Critical couplings of the finite-range well (1 − r)/√r, from Birman–Schwinger traces

In the continuum in three dimensions, H = −∇² − g v(r) (ħ = 1, mass ½), with v(r) = (1 − r)/√r for r < 1 and v = 0 beyond. Bound states with ℓ = 0 appear at couplings g₁ < g₂ < …. Bound the first two from the sums Tₙ = Σⱼ gⱼ⁻ⁿ, then repeat for ℓ = 1 and for ℓ = 2.

Bounds are rounded outwards (lower ones down, upper ones up). Percentages come from the printed numbers.

At zero energy the radial function is f, with f″ + 2f′/r = −g v f and f(0) = 1. It joins 1/r at r = 1 when the Jost function D(g) = f(1) + f′(1) vanishes. In f = Σ(−g)ⁿfₙ, with f₀ = 1, the step from v fₙ to fₙ₊₁ turns r^p into r^(p+2)/((p + 2)(p + 3)). With D = Σ(−g)ⁿdₙ, so that dₙ₊₁ = ∫₀¹ r v fₙ dr:

v f₀ = 1/√r − √r
f₁ = 4r^(3/2)/15 − 4r^(5/2)/35
d₁ = 2/3 − 2/5 = 4/15 ≈ 0.2666667
v f₁ = 4r/15 − 8r²/21 + 4r³/35
f₂ = r³/45 − 2r⁴/105 + 2r⁵/525
d₂ = 4/45 − 2/21 + 4/175 = 26/1575 ≈ 0.01650794
v f₂ = r^(5/2)/45 − 13r^(7/2)/315 + 4r^(9/2)/175 − 2r^(11/2)/525
f₃ = 4r^(9/2)/4455 − 4r^(11/2)/3465 + 16r^(13/2)/34125 − 8r^(15/2)/133875
d₃ = 2/405 − 26/3465 + 8/2275 − 4/7875 = 4492/10135125 ≈ 0.0004432111
v f₃ = 4r⁴/4455 − 64r⁵/31185 + 1828r⁶/1126125 − 184r⁷/348075 + 8r⁸/133875
f₄ = 2r⁶/93555 − 8r⁷/218295 + 457r⁸/20270250 − 92r⁹/15663375 + 4r¹⁰/7363125
d₄ = 2/13365 − 64/218295 + 457/2252250 − 184/3132675 + 4/669375 ≈ 6.611530×10⁻⁶
d₅ ≈ 6.265237×10⁻⁸

Decimals are shown rounded, and later steps use unrounded values. D is the determinant Π(1 − g/gⱼ) of a positive kernel, so T₁ = d₁, T₂ = d₁T₁ − 2d₂, and so on by Newton's identities:

T₂ = 16/225 − 52/1575 = 4/105 ≈ 0.038095238
T₃ = 16/1575 − 104/23625 + 4492/3378375 = 76/10725 ≈ 0.0070862471
T₄ = 304/160875 − 104/165375 + 17968/152026875 − 478442/18091198125 = 17926/13253625 ≈ 0.0013525356
T₅ ≈ 0.00025913127

Positivity means Tₙ^(−1/n) < g₁ < Tₙ₋₁/Tₙ. By Bonferroni's inequalities, the first zero of D cut off at order n is a lower bound for odd n and an upper one for even n. A validated node count gives 5.2156569 < g₁ < 5.2156570, and brackets give each printed bound's relative error, from the middle of that interval.

n | Tₙ^(−1/n) | Tₙ₋₁/Tₙ | zero at order n
1 | 3.75 (28%) | none | 3.75 (28%)
2 | 5.123 (1.8%) | 7.00 (34%) | 5.92 (14%)
3 | 5.2062 (0.18%) | 5.38 (3.2%) | 5.180 (0.68%)
4 | 5.2145 (0.022%) | 5.240 (0.47%) | 5.2175 (0.035%)
5 | 5.21550 (0.0030%) | 5.2195 (0.074%) | 5.215593 (0.0012%)

Four traces also define a 2×2 Ritz problem, (T₁ − gT₂)(T₃ − gT₄) = (T₂ − gT₃)², or g² − 69.24067g + 28355184/84743 = 0. Its roots G₁ ≈ 5.22704 and G₂ ≈ 64.014 give g₁ ≤ 5.228, 2.0 times closer than T₃/T₄, and g₂ ≤ 64.1. Taking G₂⁻⁴ ≈ 5.96×10⁻⁸ out of T₄ raises that trace's bound from 5.214501 to g₁ ≥ 5.214559, which removes 5.0% of its error. Taking G₁⁻² ≈ 0.036601 out of T₂ gives g₂ ≥ 25.8, which is 15% below the node count's g₂ ≈ 30.426.

For ℓ = 1, the divisor is (p + 2)(p + 5) and D = f(1) + f′(1)/3:
v f₀ = 1/√r − √r
f₁ = 4r^(3/2)/27 − 4r^(5/2)/55
d₁ = 2/9 − 2/15 = 4/45 ≈ 0.08888889
v f₁ = 4r/27 − 328r²/1485 + 4r³/55
f₂ = 2r³/243 − 82r⁴/10395 + r⁵/550
d₂ = 4/243 − 82/4455 + 4/825 = 194/66825 ≈ 0.002903105
v f₂ = 2r^(5/2)/243 − 1508r^(7/2)/93555 + 1009r^(9/2)/103950 − r^(11/2)/550
f₃ = 8r^(9/2)/32805 − 6032r^(11/2)/17494785 + 2018r^(13/2)/12837825 − 2r^(15/2)/86625
d₃ = 4/6561 − 3016/3087315 + 1009/2027025 − 1/12375 = 449066/9030396375 ≈ 0.00004972827
d₄ ≈ 5.253547×10⁻⁷
T₂ = 16/2025 − 388/66825 = 28/13365 ≈ 0.002095024
T₃ = 112/601425 − 776/3007125 + 449066/3010132125 = 9314/120405285 ≈ 0.00007735541
T₄ ≈ 6.8760363×10⁻⁶ − 6.0820758×10⁻⁶ + 4.4202908×10⁻⁶ − 2.1014186×10⁻⁶ ≈ 3.112833×10⁻⁶
Then g² − 213.2340g + 4625.941 = 0, so 23.80 ≤ g₁ ≤ 24.52 and, from T₂, 48.1 ≤ g₂ ≤ 189.

For ℓ = 2, the divisor is (p + 2)(p + 7) and D = f(1) + f′(1)/5:
v f₀ = 1/√r − √r
f₁ = 4r^(3/2)/39 − 4r^(5/2)/75
d₁ = 2/15 − 2/25 = 4/75 ≈ 0.05333333
v f₁ = 4r/39 − 152r²/975 + 4r³/75
f₂ = r³/234 − 38r⁴/8775 + 2r⁵/1875
d₂ = 4/585 − 38/4875 + 4/1875 = 86/73125 ≈ 0.001176068
v f₂ = r^(5/2)/234 − 151r^(7/2)/17550 + 1184r^(9/2)/219375 − 2r^(11/2)/1875
f₃ = 2r^(9/2)/20007 − 302r^(11/2)/2027025 + 4736r^(13/2)/65593125 − 8r^(15/2)/703125
d₃ = 1/5265 − 151/482625 + 2368/14259375 − 4/140625 = 34546/2352796875 ≈ 0.00001468295
d₄ ≈ 1.192072×10⁻⁷
T₂ = 16/5625 − 172/73125 = 4/8125 ≈ 0.0004923077
T₃ = 16/609375 − 344/5484375 + 34546/784265625 = 1982/261421875 ≈ 7.581615×10⁻⁶
T₄ ≈ 4.043528×10⁻⁷ − 5.789875×10⁻⁷ + 7.830907×10⁻⁷ − 4.768287×10⁻⁷ ≈ 1.316273×10⁻⁷
Then g² − 449.1155g + 22128.49 = 0, so 52.50 ≤ g₁ ≤ 56.4 and, from T₃, 79 ≤ g₂ ≤ 393.

In these two cases node counts give g₁ ≈ 23.927 and 53.332, and g₂ ≈ 64.684 and 109.38, so g₂/g₁ goes from 5.83 to 2.70 and 2.05. Bargmann's 1/T₁ now falls short of g₁ by 53% and 65%, and T₂^(−1/2) by 8.7% and 15%. These intervals don't order the second ℓ = 0 level and the first ℓ = 2 level, which the node count puts at g ≈ 30.426 and 53.332.